A moment hierarchy for Fe₈Ni as a ring of 9

Sites 1…8 are Fe³⁺ (s = 5/2); site 9 is Ni²⁺ (s = 1). H = Σ J Sᵢ·Sⱼ over 9 bonds (model values, cm⁻¹):
J = 20 on 1–2, 2–3, 3–4, 4–5, 5–6, 6–7, 7–8
J = 16 on 1–9, 8–9
It has 5,038,848 states and 2 site symmetries. Enclose its ground-state energy E₀.

Bounds are rounded outwards (lower ones down, upper ones up). Gaps and percentages come from the printed bounds.

Luttinger–Tisza. As a matrix, J + diag(μ) ⪰ 0 for μ = 25.3 on {1,8}, 38.8 on {2…7} and 51.3 on {9}. Then H + ½Σ μSᵢ² is a sum of squares, and E₀ ≥ −½Σ μ s(s+1) = −½(2×25.3×8.75 + 6×38.8×8.75 + 51.3×2) ≥ −1291.2. With s² instead, unentangled states have ⟨H⟩ ≥ −911.3.

Or split H into solvable pieces and their symmetry images, and add up the minima. S(A) sums the spins on the sites A:
  10 S₁·S(2,9) ≥ −10×(5/2)×(7/2 + 1) = −112.5; likewise S₈·S(7,9)
  10 S₂·S(1,3) ≥ −10×(5/2)×(5 + 1) = −150; likewise S₇·S(6,8)
  10 S₃·S(2,4) ≥ −10×(5/2)×(5 + 1) = −150; likewise S₆·S(5,7)
  10 S₄·S(3,5) ≥ −10×(5/2)×(5 + 1) = −150; likewise S₅·S(4,6)
  6 S₉·S(1,8) ≥ −6×1×(5 + 1) = −36
Pairs in several pieces get their full J: 2×10 = 20 on 1–2, 2–3, 3–4, 4–5; 10 + 6 = 16 on 1–9 (and pairs equivalent by symmetry). So E₀ ≥ −2×112.5 − 2×150 − 2×150 − 2×150 − 36 = −1161. Luttinger–Tisza's optimum would make 10 S₃·S(2,4) ≈ −170, below its minimum.

From above, couple spins of sizes a and b to c (a ⊗ b → c), step by step. In a coupled state Sᵢ acts as gᵢS(A) (projection theorem), with g = 1 at first. Joining A to B adds the energy K times the product S(A)·S(B), where K = Σ J gᵢgⱼ over the bonds between them:
  Align S(1,3) to 5: g = 1/2.
  S(1,3) with S₂, 5 ⊗ 5/2 → 5/2: product (8.75 − 30 − 8.75)/2 = −15, K = 2×20×(1/2) = 20, energy −300; g scales by (30 − 15)/8.75 = 12/7 and −5/7.
  S₈ with S₉, 5/2 ⊗ 1 → 3/2: product (3.75 − 8.75 − 2)/2 = −3.5, K = 16, energy −56; g scales by (8.75 − 3.5)/3.75 = 7/5 and −2/5.
  S₇ with S(8,9), 5/2 ⊗ 3/2 → 1: product (2 − 8.75 − 3.75)/2 = −5.25, K = 20×(7/5) = 28, energy −147; g scales by (8.75 − 5.25)/2 = 7/4 and −3/4.
  S(1,2,3) with S₅, 5/2 ⊗ 5/2 → 5: product (30 − 8.75 − 8.75)/2 = 6.25, K = 0, energy 0; g scales by 1/2 and 1/2.
  S(1,2,3,5) with S₄, 5 ⊗ 5/2 → 5/2: product (8.75 − 30 − 8.75)/2 = −15, K = 20×(3/7) + 20×(1/2) = 130/7, energy −1950/7; g scales by (30 − 15)/8.75 = 12/7 and −5/7.
  S(1…5) with S(7,8,9), 5/2 ⊗ 1 → 7/2: product (15.75 − 8.75 − 2)/2 = 2.5, K = 16×(3/10)×(36/49) = 864/245, energy 432/49; g scales by (8.75 + 2.5)/15.75 = 5/7 and 2/7.
  S(1…5,7,8,9) with S₆, 7/2 ⊗ 5/2 → 1: product (2 − 15.75 − 8.75)/2 = −11.25, K = 20×(30/49) + 20×(1/2) = 1090/49, energy −24525/98.
So E₀ ≤ −300 − 56 − 147 − 1950/7 + 432/49 − 24525/98 < −1023.0, with S = 1.

Matrix-product states of spin 1 keeping 10, 30 and 100 multiplets (2 s) certify E₀ ≤ −1076.8, −1077.5 and −1077.5. From below, minimize ⟨H⟩ over moments that obey ⟨O†O⟩ ≥ 0 for O in a growing span of operators, and two commutator conditions that any ground state meets. Quadratics are Sᵢ·Sⱼ, Sᵢ×Sⱼ and the symmetric traceless tensors SᵢᵃSⱼᵇ (also with i = j). Gaps are relative to the best trial energy, −1077.5:
  the identity and the 9 spins, which is Luttinger–Tisza with the best μ (20 moments, <0.1 s): E₀ ≥ −1289.7, gap 20%
  + quadratics on the 9 bonds (122 moments, <0.1 s): E₀ ≥ −1097.2, gap 1.8%
  + quadratics on 18 pairs within distance 2 (262 moments, 0.2 s): E₀ ≥ −1092.9, gap 1.4%
  + quadratics on all 36 pairs (366 moments, 0.6 s): E₀ ≥ −1084.7, gap 0.67%
  + ⟨[H, Sᵢ·Sⱼ×Sₖ]⟩ = 0 (366 moments, 0.5 s): E₀ ≥ −1084.1, gap 0.61%
  + ⟨[O†, [H, O]]⟩ ≥ 0 (366 moments, 2 s): E₀ ≥ −1083.6, gap 0.57%
  + Sᵢ(Sⱼ·Sₖ) and Sᵢ·Sⱼ×Sₖ on connected sites (798 moments, 3 s): E₀ ≥ −1079.9, gap 0.22%
So −119.99 ≤ E₀/9 ≤ −119.72. Entanglement gains at least −911.3 + 1077.5 = 166.2 cm⁻¹, and the enclosure's width, 2.4, is 1.4% of that.

The quadratics gain 205 in reaching −1084.7. That bound falls to −1098.9 (7% of the gain lost) without Sᵢ·Sⱼ, falls to −1236.8 (74% of the gain lost) without Sᵢ×Sⱼ and falls to −1085.0 (under 1% of the gain lost) without the tensors.

Uncertified mean ⟨Sᵢ·Sⱼ⟩ in the last relaxation (trial state in brackets), for 16 of the 36 pairs:
  distance 1: −7.57 (−7.48) on 2 pairs like 1–2, −2.30 (−2.35) on 2 pairs like 1–9, −6.87 (−6.92) on 2 pairs like 2–3, −7.26 (−7.16) on 2 pairs like 3–4, −6.92 (−6.99) on 4–5
  distance 2: 5.31 (5.26) on 2 pairs like 1–3, 0.41 (0.90) on 1–8
  distance 3: −4.57 (−4.31) on 2 pairs like 1–4
  distance 4: 3.04 (2.87) on 2 pairs like 1–5
The pieces' gap of 7.7% arises as the trial state's unrounded correlations give 10 S₁·S(2,9) ≈ −98 against −112.5, 10 S₂·S(1,3) ≈ −144.0 against −150, 10 S₃·S(2,4) ≈ −140.8 against −150, 10 S₄·S(3,5) ≈ −141.5 against −150 and 6 S₉·S(1,8) ≈ −28.2 against −36.

With ⟨H⟩ at most the trial energy, quadratics and commutators certify that in any ground state ⟨Sᵢ·Sⱼ⟩, averaged over the 2 pairs like 1–9, is in [−2.62, −1.84], out of [−3.5, 2.5]. Likewise S(S+1) ≤ 4.8, so the total spin is at most 1.